Handy–Bessis bounds for the well 2x⁶ + 10x⁴ − 6x³ − 10x

A particle on the whole line has H = ½p² + V, with V = 2x⁶ + 10x⁴ − 6x³ − 10x and ħ = m = 1. Bound the lowest level, E₀.

Bounds, including derived ones, are rounded outwards (lower ones down, upper ones up). Widths come from the printed numbers.

The lowest state has no node, so μₜ = ∫xᵗψ dx are the moments of a positive measure. For a test function h, (H − E)h = R with
  R = −0.5h″ + (2x⁶ + 10x⁴ − 6x³ − 10x − E)h.
At E = E₀, ∫Rψ dx = 0. Taking h = xᵗ gives
  2μₜ₊₆ + 10μₜ₊₄ − 6μₜ₊₃ − 10μₜ₊₁ − Eμₜ − 0.5t(t − 1)μₜ₋₂ = 0
With μ₀ = 1, in terms of E, μ₁, μ₂, μ₃, μ₄ and μ₅,
  μ₆ = 0.5E + 5μ₁ + 3μ₃ − 5μ₄
  μ₇ = 0.5Eμ₁ + 5μ₂ + 3μ₄ − 5μ₅
  μ₈ = 0.5 − 2.5E − 25μ₁ + 0.5Eμ₂ − 10μ₃ + 25μ₄ + 3μ₅
  μ₉ = 1.5E + 16.5μ₁ − 2.5Eμ₁ − 25μ₂ + 9μ₃ + 0.5Eμ₃ − 25μ₄ + 25μ₅

Their Hankel matrix must be positive. For instance,
  μ₄μ₆ − μ₅² = 0.5Eμ₄ + 5μ₁μ₄ + 3μ₃μ₄ − 5μ₄² − μ₅² ≥ 0
Where that fails, some h has R > 0, which the integral above forbids at E₀. At E = −5,
  h = x⁴ − 3x³ + 2x² + 0.7
  h″ = 12x² − 18x + 4
  R = 2x¹⁰ − 6x⁹ + 14x⁸ − 36x⁷ + 39.4x⁶ − 22x⁵ + 42x⁴ − 39.2x³ + 4x² + 2x + 1.5
R is positive, with minimum 0.051 at x ≈ 0.745. As h > 0 too, the local energy E + R/h exceeds E, and E₀ > −5 (Barta).
At E = −2.2,
  h = x⁸ − x⁷ − 3.6x⁶ + 2x⁵ + 5x⁴ + 0.2x³ − 2x² − 2.1x − 0.5
  h″ = 56x⁶ − 42x⁵ − 108x⁴ + 40x³ + 60x² + 1.2x − 4
  R = 2x¹⁴ − 2x¹³ + 2.8x¹² − 12x¹¹ − 20x¹⁰ + 32x⁹ + 46.2x⁸ + 1.6x⁷ − 78.12x⁶ − 33.6x⁵ + 70.6x⁴ + 3.44x³ − 13.4x² − 0.22x + 0.9
R is positive, with minimum 0.066 at x ≈ 0.383. Here h changes sign at x ≈ −0.318 and 1.28. Kept only where h < 0, so that hR < 0, the test function is a trial state of energy below E, so E₀ < −2.2.
The table has the best bounds found as more moments are used, each with an exactly checked h. Diagonalization guides the search for E. The interval's width is relative to the first excitation energy, E₁ − E₀ ≈ 6.02.

moments up to | matrix size | E₀ | width | seconds
x⁶ | 4 | ≥ −6.6 | — | 0.02
x⁸ | 5 | ≥ −6.6 | — | 0.02
x¹⁰ | 6 | ≥ −4.6 | — | 0.02
x¹² | 7 | [−3.9, −0.3] | 0.60 | 0.03
x¹⁴ | 8 | [−3.7, −2.40] | 0.22 | 0.03
x¹⁶ | 9 | [−3.05, −2.43] | 0.10 | 0.04
x²⁰ | 11 | [−2.94, −2.849] | 0.015 | 0.06
x²⁴ | 13 | [−2.896, −2.8830] | 0.0022 | 0.09
x²⁸ | 15 | [−2.8874, −2.8855] | 3.2×10⁻⁴ | 0.1
x³² | 17 | [−2.88680, −2.88657] | 3.8×10⁻⁵ | 0.2
x⁴⁰ | 21 | [−2.8867269, −2.8867234] | 5.8×10⁻⁷ | 0.3

Any positive factor may multiply both the measure and the test function, which changes the recursion. With moments up to x²⁰, and factors scaled to the diagonalized state's size:

factor | E₀ | width
exp(−0.2x²) | [−2.935, −2.865] | 0.012
exp(−0.6x²) | [−2.917, −2.874] | 0.0071
exp(−1.4x²) | [−2.8911, −2.871] | 0.0033
exp(−0.16x⁴) | [−2.906, −2.879] | 0.0045
exp(−0.4x⁴) | [−2.8893, −2.8858] | 5.8×10⁻⁴
exp(−x⁴) | ≤ −2.873 | —

With the factor exp(−0.4x⁴),
  R = −0.5h″ + 1.6x³h′ + (0.72x⁶ + 10x⁴ − 6x³ + 2.4x² − 10x − E)h
  0.72μₜ₊₆ + 10μₜ₊₄ − 6μₜ₊₃ + 0.8(2t + 3)μₜ₊₂ − 10μₜ₊₁ − Eμₜ − 0.5t(t − 1)μₜ₋₂ = 0
At E = −4.4,
  h = x⁴ − 4x³ + 3x² + 2x + 1.4
  h′ = 4x³ − 12x² + 6x + 2
  h″ = 12x² − 24x + 6
  R = 0.72x¹⁰ − 2.88x⁹ + 12.16x⁸ − 44.56x⁷ + 63.808x⁶ − 36.8x⁵ + 63.2x⁴ − 48x³ − 9.44x² + 6.8x + 3.16
R is positive, with minimum 0.26 at x ≈ 0.700. Also h > 0, so E₀ > −4.4.
At E = −2.82,
  h = x⁸ − 2x⁷ − 1.5x⁶ + 2.5x⁵ + 3.1x⁴ − 2.2x² − 2.45x − 0.74
  h′ = 8x⁷ − 14x⁶ − 9x⁵ + 12.5x⁴ + 12.4x³ − 4.4x − 2.45
  h″ = 56x⁶ − 84x⁵ − 45x⁴ + 50x³ + 37.2x² − 4.4
  R = 0.72x¹⁴ − 1.44x¹³ + 8.92x¹² − 24.2x¹¹ + 14.432x¹⁰ − 3.2x⁹ + 19.236x⁸ + 14.996x⁷ − 52.4828x⁶ + 6.75x⁵ + 26.222x⁴ − 8.36x³ − 2.08x² + 0.491x + 0.1132
R is positive, with minimum 0.0018 at x ≈ 0.430. Here h changes sign at x ≈ −0.455 and 1.56, so E₀ < −2.82.

moments up to | E₀ with this factor | width | seconds
x⁶ | ≥ −5.5 | — | 0.01
x⁸ | [−5.2, 10.9] | 2.7 | 0.03
x¹⁰ | [−4.0, −1.1] | 0.48 | 0.03
x¹² | [−3.08, −2.1] | 0.16 | 0.03
x¹⁴ | [−3.07, −2.838] | 0.039 | 0.04
x¹⁶ | [−2.907, −2.844] | 0.010 | 0.05
x²⁰ | [−2.8893, −2.8858] | 5.8×10⁻⁴ | 0.07
x²⁴ | [−2.88685, −2.886688] | 2.7×10⁻⁵ | 0.1
x²⁸ | [−2.8867268, −2.8867208] | 1.0×10⁻⁶ | 0.1
x³² | [−2.88672498, −2.88672477] | 3.5×10⁻⁸ | 0.2

E₀ is concave in the coefficient of x in V, with slope ⟨x⟩. The same method gives E₀ ≥ −3.2588347 at −10.6 and E₀ ≥ −2.5237326 at −9.4. The chords to E₀ ≤ −2.88672477 at −10 put ⟨x⟩ in [0.604, 0.621], and diagonalization gives 0.613.

Let E* be the lowest level for V = 2x⁶ + 10x⁴ − 6x³ − 5x. With test functions exp(−0.4x⁴) h,
  R = −0.5h″ + 1.6x³h′ + (0.72x⁶ + 10x⁴ − 6x³ + 2.4x² − 5x − E)h
  0.72μₜ₊₆ + 10μₜ₊₄ − 6μₜ₊₃ + 0.8(2t + 3)μₜ₊₂ − 5μₜ₊₁ − Eμₜ − 0.5t(t − 1)μₜ₋₂ = 0
  μ₆ = (25E + 125μ₁ − 60μ₂ + 150μ₃ − 250μ₄)/18
  μ₇ = (25Eμ₁ + 125μ₂ − 100μ₃ + 150μ₄ − 250μ₅)/18
  μ₈ = (225 − 3125E − 15625μ₁ + 7500μ₂ + 225Eμ₂ − 17625μ₃ + 29990μ₄ + 1350μ₅)/162
At E = −0.4,
  h = x⁶ + x⁵ − 2.4x⁴ − 4x³ + 0.7x² + 4.4x + 2.5
  h′ = 6x⁵ + 5x⁴ − 9.6x³ − 12x² + 1.4x + 4.4
  h″ = 30x⁴ + 20x³ − 28.8x² − 24x + 1.4
  R = 0.72x¹² + 0.72x¹¹ + 8.272x¹⁰ + 1.12x⁹ − 17.496x⁸ − 17.032x⁷ + 7.08x⁶ + 23.4x⁵ + 6.56x⁴ − 12.5x³ − 1.32x² + 1.26x + 0.3
R is positive, with minimum 0.096 at x ≈ −0.219. Also h > 0, so E* > −0.4.
At E = 2,
  h = x⁴ + 4x³ + 3x² − 7x − 4
  h′ = 4x³ + 12x² + 6x − 7
  h″ = 12x² + 24x + 6
  R = 0.72x¹⁰ + 2.88x⁹ + 12.16x⁸ + 28.96x⁷ + 11.92x⁶ − 64.2x⁵ − 3.2x⁴ − 27x³ + 13.4x² + 22x + 5
R is positive, with minimum 0.38 at x ≈ −0.337. Here h changes sign at x ≈ −0.525 and 1.16, so E* < 2.
Moments up to x³² put E* in [−0.20332500, −0.20332492], and E* − E₀ in [2.68339977, 2.68340006].